Order of two Bloch levels at Γ in a body-centred tetragonal lattice with space group I4₁md

A particle in the infinite continuum has H = −∇² + V, with

V = −0.6 C₁ + 1.5 C₂
C₁ = cos x cos z − cos y sin z
C₂ = cos x cos y cos 2z

The coordinates are the phases bᵢ·r of the conventional cell's reciprocal basis, so ∇² = ∂x² + ∂y² + 0.75∂z², with energies in units of ħ²b₁²/2m. Reciprocal vectors G = (h, j, l) have integer entries with h + j + l even, and |G|² = h² + j² + 0.75l².

At Bloch vector k = (0, 0, 0), sector A is odd under (x, y, z) → (−y, −x + π, z + π/2) and (x, −y, z). Sector B is even under (−x, y, z) and (y, x + π, z + π/2). Bound their lowest levels, E_A and E_B, and Δ = E_B − E_A.

Bounds and percentage ranges are rounded outwards (lower limits down, upper ones up). Percentages and bounds on Δ come from the printed numbers.

Term by term V ≥ −(0.6×2 + 1.5×1) = −2.7, and subdividing the cell proves V ≥ v = −2.13.

Sector A has symmetrized waves of kinetic energy 2, 5.75, 5.75, …, of which ten are needed.

function | kinetic energy t | mean square
f₁ = sin x sin y | 2 | 1/4
f₂ = sin 2x sin y cos z − sin x sin 2y sin z | 5.75 | 1/4
f₃ = sin 2x sin y sin z + sin x sin 2y cos z | 5.75 | 1/4
f₄ = sin 3x sin y + sin x sin 3y | 10 | 1/2
f₅ = sin 2x sin 2y cos 2z | 11 | 1/8
f₆ = sin 2x sin 2y sin 2z | 11 | 1/8
f₇ = sin 2x sin y sin 3z − sin x sin 2y cos 3z | 11.75 | 1/4
f₈ = sin 3x sin y cos 2z − sin x sin 3y cos 2z | 13 | 1/4
f₉ = sin 3x sin 2y cos z + sin 2x sin 3y sin z | 13.75 | 1/4
f₁₀ = sin 3x sin 2y cos 3z − sin 2x sin 3y sin 3z | 19.75 | 1/4

C₁f₁ = (1/2) f₂
C₂f₁ = (1/4) f₅
Vf₁ = −0.3 f₂ + 0.375 f₅
C₁f₂ = (1/2) f₁ + (1/4) f₄ − (1/2) f₆ + (1/4) f₈
C₂f₂ = (1/8) f₃ − (1/8) f₇ + (1/8) f₉ + (1/8) f₁₀
Vf₂ = −0.3 f₁ + 0.1875 f₃ − 0.15 f₄ + 0.3 f₆ − 0.1875 f₇ − 0.15 f₈ + 0.1875 f₉ + 0.1875 f₁₀

So f₁ has energy θ = 2, and squared couplings (after normalization) w₂ = 0.3² = 0.09 and w₅ = 0.375²/2 = 0.0703125. Orthogonal to f₁ and f₂, H ≥ t + v ≥ 5.75 − 2.13 = 3.62. So E = 1.9657 is a lower bound if the Schur complement of H − E on f₁ and f₂ is nonnegative. Each other function lowers that by at most the product of its couplings over t + v − E, which leaves 1/4 × [[a, b], [b, c]], with
a = 0.0343 − 0.0703125/6.9043 ≥ 0.02411
c = 3.7843 − (9/256)/1.6543 − 0.045/5.9043 − 0.045/6.9043 − (9/256)/7.6543 − 0.0225/8.9043 − (9/256)/9.6543 − (9/256)/15.6543 ≥ 3.7359
b = −0.3
As a > 0 and ac ≥ b², E_A ≥ 1.9657. From above, f₁ + u f₂ has energy (2 − 0.6 u + 5.75 u²)/(1 + u²), and u = 0.079 gives E_A ≤ 1.9762.

Sector B starts at t = 0, 1.75, 1.75, …, of which ten are needed.

function | t | mean square
g₁ = 1 | 0 | 1
g₂ = cos x cos z − cos y sin z | 1.75 | 1/2
g₃ = cos x sin z + cos y cos z | 1.75 | 1/2
g₄ = cos 2x + cos 2y | 4 | 1
g₅ = cos x cos y cos 2z | 5 | 1/8
g₆ = cos x cos y sin 2z | 5 | 1/8
g₇ = cos 2x cos y cos z + cos x cos 2y sin z | 5.75 | 1/4
g₈ = cos 2x cos 2z − cos 2y cos 2z | 7 | 1/2
g₉ = cos x sin 3z − cos y cos 3z | 7.75 | 1/2
g₁₀ = cos 2x cos y cos 3z − cos x cos 2y sin 3z | 11.75 | 1/4

C₁g₁ = g₂
C₂g₁ = g₅
Vg₁ = −0.6 g₂ + 1.5 g₅
C₁g₂ = (1/2) g₁ + (1/4) g₄ − g₆ + (1/4) g₈
C₂g₂ = (1/4) g₃ + (1/4) g₇ − (1/4) g₉ + (1/4) g₁₀
Vg₂ = −0.3 g₁ + 0.375 g₃ − 0.15 g₄ + 0.6 g₆ + 0.375 g₇ − 0.15 g₈ − 0.375 g₉ + 0.375 g₁₀

Here θ = 0, and w₂ = 0.6²/2 = 0.18 and w₅ = 1.5²/8 = 0.28125. Keeping g₁ and g₂, with E = −0.466 below 1.75 − 2.13:
a = 0.466 − 0.28125/3.336 ≥ 0.3816
c = 1.108 − 0.0703125/0.086 − 0.0225/2.336 − 0.045/3.336 − (9/256)/4.086 − 0.01125/5.336 − 0.0703125/6.086 − (9/256)/10.086 ≥ 0.2415
b = −0.3
As a > 0 and ac ≥ b², E_B ≥ −0.466. From above, g₁ + u g₂ has energy (−0.6 u + 0.875 u²)/(1 + 0.5 u²), and u = 0.32 gives E_B ≤ −0.097.

So far −2.4422 ≤ Δ ≤ −2.0627, which already puts B lower. Now let P project on a sector's n functions of least kinetic energy, listed above or not. Ritz's upper bound ignores the rest. Schur's lower bound keeps the couplings to them, but lowers V to −2.13 among them. Aronszajn's lowers W = V + 2.13 ≥ 0 to WP(PWP)⁻¹PW, and also bounds the second level, which Temple's inequality needs.

sector | n | Ritz (upper) | Schur | Aronszajn | Temple | (upper − best lower)/splitting | time
A | 1 | 2.000 | 1.936 | 1.938 | 1.901 | 2.9% | 4 ms
A | 3 | 1.977 | 1.965 | 1.965 | 1.955 | 0.56% | 4 ms
A | 8 | 1.96813 | 1.96801 | 1.96801 | 1.96777 | 0.0056% | 4 ms
A | 19 | 1.9680392 | 1.9680341 | 1.9680341 | 1.9680112 | 0.00024% | 5 ms
B | 1 | 0.00 | −0.68 | −0.62 | no bound | 29% | 4 ms
B | 3 | −0.101 | −0.200 | −0.194 | −0.318 | 4.4% | 5 ms
B | 8 | −0.1610 | −0.1653 | −0.1650 | −0.1801 | 0.19% | 4 ms
B | 18 | −0.16392 | −0.16429 | −0.16428 | −0.16681 | 0.017% | 6 ms
B | 40 | −0.1642312 | −0.1642342 | −0.1642342 | −0.1642742 | 0.00014% | 8 ms

Hence −2.1322734 ≤ Δ ≤ −2.1322653, and B is lower. Among all the levels at this k (uncertified), E_A is band 9 and E_B is band 1.

First-order perturbation theory gives Δ = −2. Second order gives 2 − 0.09/3.75 − 0.0703125/9 ≈ 1.9681875 for A, which is provably too high, by 0.0069% to 0.0072% of |Δ|. For B it gives 0 − 0.18/1.75 − 0.28125/5 ≈ −0.1591071, which is provably too high, by about 0.24% of |Δ|.

Against E_B ≈ −0.16423, at n = 8 the Ritz value, −0.16103, is 0.00320 too high and the Schur bound, −0.16524, is 0.00101 too low. The omitted part of the state has mean kinetic energy 8.7 and mean potential −0.2 (uncertified), where the bound assumes −2.13. Giving every omitted function the least of their kinetic energies, 7, makes the Schur bound −0.16694, which multiplies its error by 2.7. Using the floor −2.7 instead makes the Schur bound −0.16566, which multiplies its error by 1.4.